Sharing the kinetic energy among the terms of the potential 0.5r^(3/2) + r⁴ + r⁶

In the continuum in three dimensions, H = −∇² + V(r) (ħ = 1, mass ½), with V(r) = 0.5r^(3/2) + r⁴ + r⁶. Bound the lowest level E for ℓ = 0, ℓ = 4 and ℓ = 6 by splitting H into three one-term problems. Errors, in brackets, are relative to the kinetic energy.

Bounds are rounded outwards (lower ones down, upper ones up), and the scaled levels ε are rounded down. Errors come from the printed numbers.

Give each term a share x of T = −∇². The lowest level of a sum is at least the sum of the lowest levels, which by scaling are 0.5^(4/7) x^(3/7) ε for 0.5r^(3/2), x^(2/3) ε for r⁴ and x^(3/4) ε for r⁶. Each ε is the level for coefficients of unit size. It depends on λ, where the centrifugal term is (λ² − ¼)/r². Validated node counts bound ε from below. The best shares make ⟨T⟩ equal in the pieces' own ground states. Next, λ²/r² can have its own shares y, so that a piece's kinetic part is proportional to x(−d²/dr² − 1/(4r²)) + yλ²/r², and its own λ is λ√(y/x). The best y make the pieces agree on ⟨1/r²⟩ too. Moments are uncertified, as is a piece's slack, which is its energy in the true state minus its lowest level. Errors are measured from the middle of the true level's interval.

For ℓ = 0, λ = 0.5, and the true level has 5.3713 < E < 5.3714, ⟨T⟩ ≈ 3.69 and ⟨1/r²⟩ ≈ 4.34. With ε = 2.70809, 3.79967 and 4.33859, equal shares give 1.138 + 1.827 + 1.903, or E ≥ 4.86 (14%), and ⟨T⟩ ≈ 1.46, 3.65 and 4.28. Shares 0.0662, 0.325 and 0.6088 give 0.5692 + 1.7961 + 2.9902, or E ≥ 5.355 (0.44%), with ⟨T⟩ ≈ 3.69, 3.68 and 3.68, and ⟨1/r²⟩ ≈ 5.09, 4.45 and 4.19. With both kinds of share:
term | x | y | own λ | ε | level | ⟨1/r²⟩ | share of slack
0.5r^(3/2) | 0.057 | 0.0911 | 0.63211 | 2.91875 | 0.5754 | 4.34 | 58%
r⁴ | 0.32 | 0.342 | 0.51690 | 3.85142 | 1.8019 | 4.34 | 19%
r⁶ | 0.623 | 0.5669 | 0.47696 | 4.25362 | 2.9828 | 4.34 | 23%
This sums to E ≥ 5.360 (0.31%), so y removes 31% of the error. The radial function exp(−½(r/b)²) has ⟨H⟩ ≈ 1.5/b² + 0.639229b^(3/2) + 3.75b⁴ + 13.125b⁶. At b = 0.628 that is 3.803 + 0.318 + 0.583 + 0.805, so E ≤ 5.51 (3.8%). The radial function exp(−½(r/b)^2.6) has ⟨H⟩ ≈ 2.23058/b² + 0.490904b^(3/2) + 1.64767b⁴ + 3.41934b⁶. At b = 0.777 that is 3.6947 + 0.3362 + 0.6006 + 0.7524, so E ≤ 5.384 (0.34%).

For ℓ = 4, λ = 4.5, and the true level has 28.52760 < E < 28.52761, ⟨T⟩ ≈ 20.4 and ⟨1/r²⟩ ≈ 0.780. With ε = 8.45069, 19.3012 and 25.0415, equal shares give 3.55 + 9.28 + 10.99, or E ≥ 23.8 (23%), and ⟨T⟩ ≈ 4.57, 18.6 and 24.7. Shares 0.0244, 0.252 and 0.7236 give 1.1581 + 7.7005 + 19.6465, or E ≥ 28.505 (0.11%), with ⟨T⟩ ≈ 20.3, 20.4 and 20.4, and ⟨1/r²⟩ ≈ 0.831, 0.794 and 0.773. With both kinds of share:
term | x | y | own λ | ε | level | ⟨1/r²⟩
0.5r^(3/2) | 0.014 | 0.0276 | 6.3183 | 10.821 | 1.16878 | 0.780
r⁴ | 0.22 | 0.261 | 4.9014 | 21.1337 | 7.70177 | 0.780
r⁶ | 0.766 | 0.7114 | 4.3367 | 24.0008 | 19.65157 | 0.780
This sums to E ≥ 28.5221 (0.027%), so y removes 76% of the error. The radial function r⁴ exp(−½(r/b)^2.7) has ⟨H⟩ ≈ 11.0976/b² + 1.05878b^(3/2) + 8.68891b⁴ + 30.4246b⁶. At b = 0.738 that is 20.3759 + 0.6713 + 2.5775 + 4.9154, so E ≤ 28.541 (0.066%).

For ℓ = 6, λ = 6.5, and the true level has 43.58012 < E < 43.58013, ⟨T⟩ ≈ 31.3 and ⟨1/r²⟩ ≈ 0.616. With ε = 11.0528, 28.8151 and 38.8958, equal shares give 4.64 + 13.85 + 17.06, or E ≥ 35.5 (26%), and ⟨T⟩ ≈ 5.97, 27.7 and 38.4. Shares 0.0183, 0.23 and 0.7517 give 1.3390 + 10.8170 + 31.4005, or E ≥ 43.556 (0.077%), with ⟨T⟩ ≈ 31.4, 31.4 and 31.3, and ⟨1/r²⟩ ≈ 0.649, 0.626 and 0.613. With both kinds of share:
term | x | y | own λ | ε | level | ⟨1/r²⟩
0.5r^(3/2) | 0.01 | 0.0202 | 9.2382 | 14.4599 | 1.352089 | 0.616
r⁴ | 0.2 | 0.238 | 7.0907 | 31.7962 | 10.874147 | 0.616
r⁶ | 0.79 | 0.7418 | 6.2986 | 37.4119 | 31.349461 | 0.616
This sums to E ≥ 43.5756 (0.014%), so y removes 81% of the error. The radial function r⁶ exp(−½(r/b)^2.7) has ⟨H⟩ ≈ 16.2433/b² + 1.26795b^(3/2) + 13.4785b⁴ + 56.4263b⁶. At b = 0.72 that is 31.3335 + 0.7746 + 3.6222 + 7.8610, so E ≤ 43.592 (0.038%).